Ground-state phase diagram of the hard-core lattice gas on the breathing kagome lattice

The infinite breathing kagome lattice has sites (0,0), (2,0), (0,2), repeated with periods (5,0) and (0,5), with metric R² = x² + xy + y². Each site has an occupation n = 0 or 1, and H = Σ V nᵢnⱼ − Σ μ nᵢ, counting each pair once, with couplings labelled by symmetry class. No two particles may form a pair of class 1 or 2.

class | R² | example | pairs per site
1 | 4 | (0,0) to (2,0) | 1
2 | 9 | (−3,0) to (0,0) | 1
3 | 19 | (−3,0) to (0,2) | 2
4 | 25 | (0,0) to (5,0) | 2

Bound the ground-state energy per site, E₀, for all real V₃, V₄ and μ.

With spatial averages θ = ⟨n⟩ and P = ⟨nᵢnⱼ⟩, the energy per site is E = −μθ + 2V₃P₃ + 2V₄P₄. An inequality that holds in every state of a small cluster can be averaged over all the cluster's symmetry images. That makes it a linear constraint on these moments in any configuration, periodic or not. Below, a, b, c, … are the values on a cluster's sites, in order, and brackets give the classes of their pairs.

On the triangle a (0,0), b (5,0), c (0,2) [ac excluded; bc in class 3; ab in 4], the integer N = a−b+c has ⟨N⟩ = θ and ⟨N²⟩ = 3θ − 2P₃ − 2P₄, so N(N−1) ≥ 0 gives L₁ = θ − P₃ − P₄ ≥ 0.
On the 5-site cluster a (0,−3), b (−3,0), c (0,0), d (2,0), e (0,2) [ab, ac, bc, cd, ce, de excluded; ad, be in 3; ae, bd in 4], N = a+b+c+d+e has ⟨N⟩ = 5θ and ⟨N²⟩ = 5θ + 4P₃ + 4P₄, so (N−1)(N−2) ≥ 0 gives L₂ = 1 − 5θ + 2P₃ + 2P₄ ≥ 0.
On a (5,−3), b (−3,0), c (0,0), d (2,0), e (5,0), f (7,0), g (0,2), k (5,2), l (−5,5), m (−3,5), o (0,5), p (2,5), r (5,5), s (0,7), add these lines, whose means follow the arrows:
  −(b + c + l + m) − 2(a + e + f + k + p + r + s) − 3(d + g + o) → −27θ
  2(ac + af + ep + fr + ms + rs) + bg + cm + dk + do + gl + ko → 18P₃
  2(ag + df + er + fp + gs + or) + ak + bd + co + dm + ks + lo → 18P₄
  dl + ls − (ck + cp) → 0, in a further class 5, with R² = 39
  ab + bo − (em + km) → 0, in a further class 6, with R² = 49
Over 541 allowed states the least sum is −5, so L₃ = 5 − 27θ + 18P₃ + 18P₄ ≥ 0.

These, with the obvious P₃ ≥ 0 and P₄ ≥ 0, enclose a polytope with 6 vertices. As E is linear, its least value at a vertex bounds E₀ from below.

vertex | k with Lₖ = 0 | θ | P₃ | P₄ | E
I | 1, 2 | 1/3 | 0 | 1/3 | (2V₄ − μ)/3
II | 1 | 0 | 0 | 0 | 0
III | 1, 2 | 1/3 | 1/3 | 0 | (2V₃ − μ)/3
IV | 2, 3 | 2/9 | 0 | 1/18 | (V₄ − 2μ)/9
V | 2, 3 | 2/9 | 1/18 | 0 | (V₃ − 2μ)/9
VI | 3 | 5/27 | 0 | 0 | −5μ/27

Periodic structures realize these:
I: particles only where x ≡ 2 mod 5 (3-site cell).
II: the empty lattice.
III: particles only where x − y ≡ 0, 7, 8 mod 15 (9-site cell).
IV: particles only where 3x + y ≡ 0, 7 mod 15 (9-site cell).
V: particles only at (−3,−5), (5,−5), (0,0), (−5,2), (5,2), (−3,5), with periods (15,0), (0,15) (27-site cell).
VI: particles only at (7,−5), (0,0), (7,0), (7,5), (0,7), with periods (15,0), (0,15) (27-site cell).

As all 6 are realized, the bound is always exact. A realized vertex is a ground state wherever no adjacent vertex (in brackets) is lower:
I: μ ≥ 2V₄ (II), V₃ ≥ V₄ (III), μ ≥ 5V₄ (IV).
II: 2V₄ ≥ μ (I), 2V₃ ≥ μ (III), μ ≤ 0 (VI).
III: V₄ ≥ V₃ (I), μ ≥ 2V₃ (II), μ ≥ 5V₃ (V).
IV: 5V₄ ≥ μ (I), V₃ ≥ V₄ (V), μ ≥ 3V₄ (VI).
V: 5V₃ ≥ μ (III), V₄ ≥ V₃ (IV), μ ≥ 3V₃ (VI).
VI: μ ≥ 0 (II), 3V₄ ≥ μ (IV), 3V₃ ≥ μ (V).

The last table starts from the box in which each moment has its own range, and admits the Lₖ by cluster size. It counts the region's vertices and those that a structure realizes. The searches whose results were kept took 0.1 s, with candidate clusters and inequalities already listed.

inequalities | vertices | realized | relative volume
none | 8 | 1 | 271
up to 3 sites | 4 | 1 | 45.1
up to 5 sites | 4 | 3 | 1.002
up to 14 sites | 6 | 6 | 1.000